Gap at charge neutrality in the continuum model of graphene twisted by 1.25°, with a sublattice mass

Write wave vectors in the basis of two unit moiré reciprocal vectors, the second 60° anticlockwise of the first, so that G has integer entries and K = (1/3, 1/3). In one valley and in meV, layer 1 has 375 σ·p + 30 σz with p = k + G + K, and layer 2 has 375 σ·p with p = k + G − K. Tunnelling from 2 to 1 is T = Σ (70 + 110 σ·n) exp(iq·r), over q = (−1/3, −1/3), (2/3, −1/3), (−1/3, 2/3), where n is q's direction turned anticlockwise by 90°. Number the bands in order as …, −1, 1, …, continuing from the bare cones. Bound Δ = min E₁(k) − max E₋₁(k).

Bounds, including those on ‖W‖ and |k| below, are rounded outwards (lower ones down, upper ones up). Percentages and bounds on Δ come from the printed numbers.

T is 70 times one sum of three phases on its diagonal, and 110 times two others off it, and the three sums' squared sizes add up to 9. So W, which is all of H but the kinetic term, has ‖W‖ ≤ 3√(70² + 110²) + 30 ≤ 422.

H has no lowest level, so a truncated matrix A gives no bound by itself. In the window |E| < 29, and for |k| ≤ 0.578, an omitted wave keeps a margin d = 375(|G ± K| − 0.578) − 422 − 29. If every d is positive, the omitted block of H − E has an inverse between ±1/d, even while W is being switched on. So by the Schur complement, with N states kept, bands −1 and 1 lie between levels N/2 and N/2 + 1 of A − R and the same levels of A + R, where R = Σ W|p⟩⟨p|W/d over the omitted states. A bound counts only if it falls inside the window. Where a coarse search puts the edges:

states | least d | E₋₁ at K, in A | certified | E₁ at K, in A | certified
24 | 375(√(7/3) − 0.578) − 451 ≈ −95 | −6.36 | no bound | 6.36 | no bound
48 | 375(√(13/3) − 0.578) − 451 ≈ 113 | −6.02 | not both in the window | 6.02 | not both in the window
108 | 375(√(25/3) − 0.578) − 451 ≈ 415 | −6.017 | [−6.057, −5.977] | 6.017 | [5.977, 6.057]
168 | 375(√(37/3) − 0.578) − 451 ≈ 649 | −6.017 | [−6.018, −6.016] | 6.017 | [6.016, 6.018]

In A, E₋₁ is too low with 24 states, and E₁ is too high with 24 states. Threefold rotations leave 1/3 of the zone, a polygon with corners Γ = (0, 0), M′ = (1/2, −1/2), M = (0, 1/2), K′ = (2/3, −1/3) and K = (1/3, 1/3).

k | bare cones | E₋₁ | E₁
Γ | −217, 217 | [−24.6, −24.5] | [24.5, 24.6]
M′ | −108, 108 | [−11.2, −11.1] | [11.1, 11.2]
K | 0, 0 | [−6.1, −6.0] | [6.0, 6.1]
K′ | 0, 0 | [−10.9, −10.8] | [10.8, 10.9]

A is affine in k. On a triangle, the top Ritz value of A + R in the centre's states up to band −1 is convex, and so greatest at a corner. Six triangles give E₋₁ ≤ 20.0:

corners | top Ritz value there
Γ, M, K | 20.0, 0.1, 10.2
Γ, (1/3, −1/6), (1/6, 1/6) | −13.4, −1.1, 0.6
Γ, M′, K′ | 20.0, −0.2, 4.6
(1/6, 1/6), (1/3, −1/6), K | −8.6, 6.7, 12.2
(1/3, −1/6), (1/2, 0), K | 2.9, −8.9, 13.3
(1/3, −1/6), K′, (1/2, 0) | −7.0, −2.8, −3.9

For E₁, add to A − R a large multiple of the projector on the centre's states up to band −1. By its rank, the least eigenvalue is still at most the level that bounds E₁. That is concave, and so least at a corner. Six triangles give E₁ ≥ −12.3:

corners | least eigenvalue there
Γ, M, K | −10.9, 1.8, −12.3
Γ, (1/3, −1/6), (1/6, 1/6) | 8.9, 3.5, 1.9
Γ, M′, K′ | −12.2, 2.5, −7.3
(1/6, 1/6), (1/3, −1/6), K | 7.7, −4.7, −10.3
(1/3, −1/6), (1/2, 0), K | −5.0, 8.7, −11.6
(1/3, −1/6), K′, (1/2, 0) | 5.0, 3.5, 3.2

Conversely, E₋₁ ≥ −6.0176 at K and E₁ ≤ 6.0176 there too, so Δ ≤ 12.0352. The slack is the distance to that, as a share of its size. Now bisect the worst cell repeatedly, each half keeping its parent's bound if that is better.

triangles | max E₋₁ ≤ | min E₁ ≥ | Δ ≥ | slack | time
6 + 6 | 20.0 | −12.3 | −32.3 | 368% | 0.5 s
24 + 24 | −2.2 | 2.8 | 5.0 | 58% | 2.5 s
100 + 100 | −6.0155 | 6.0149 | 12.0304 | 0.040% | 11 s

So 12.0304 ≤ Δ ≤ 12.0352 meV. Discarding the cells whose bounds rule them out puts the maximum within 0.073 of K and the minimum within 0.037 of K, up to symmetry.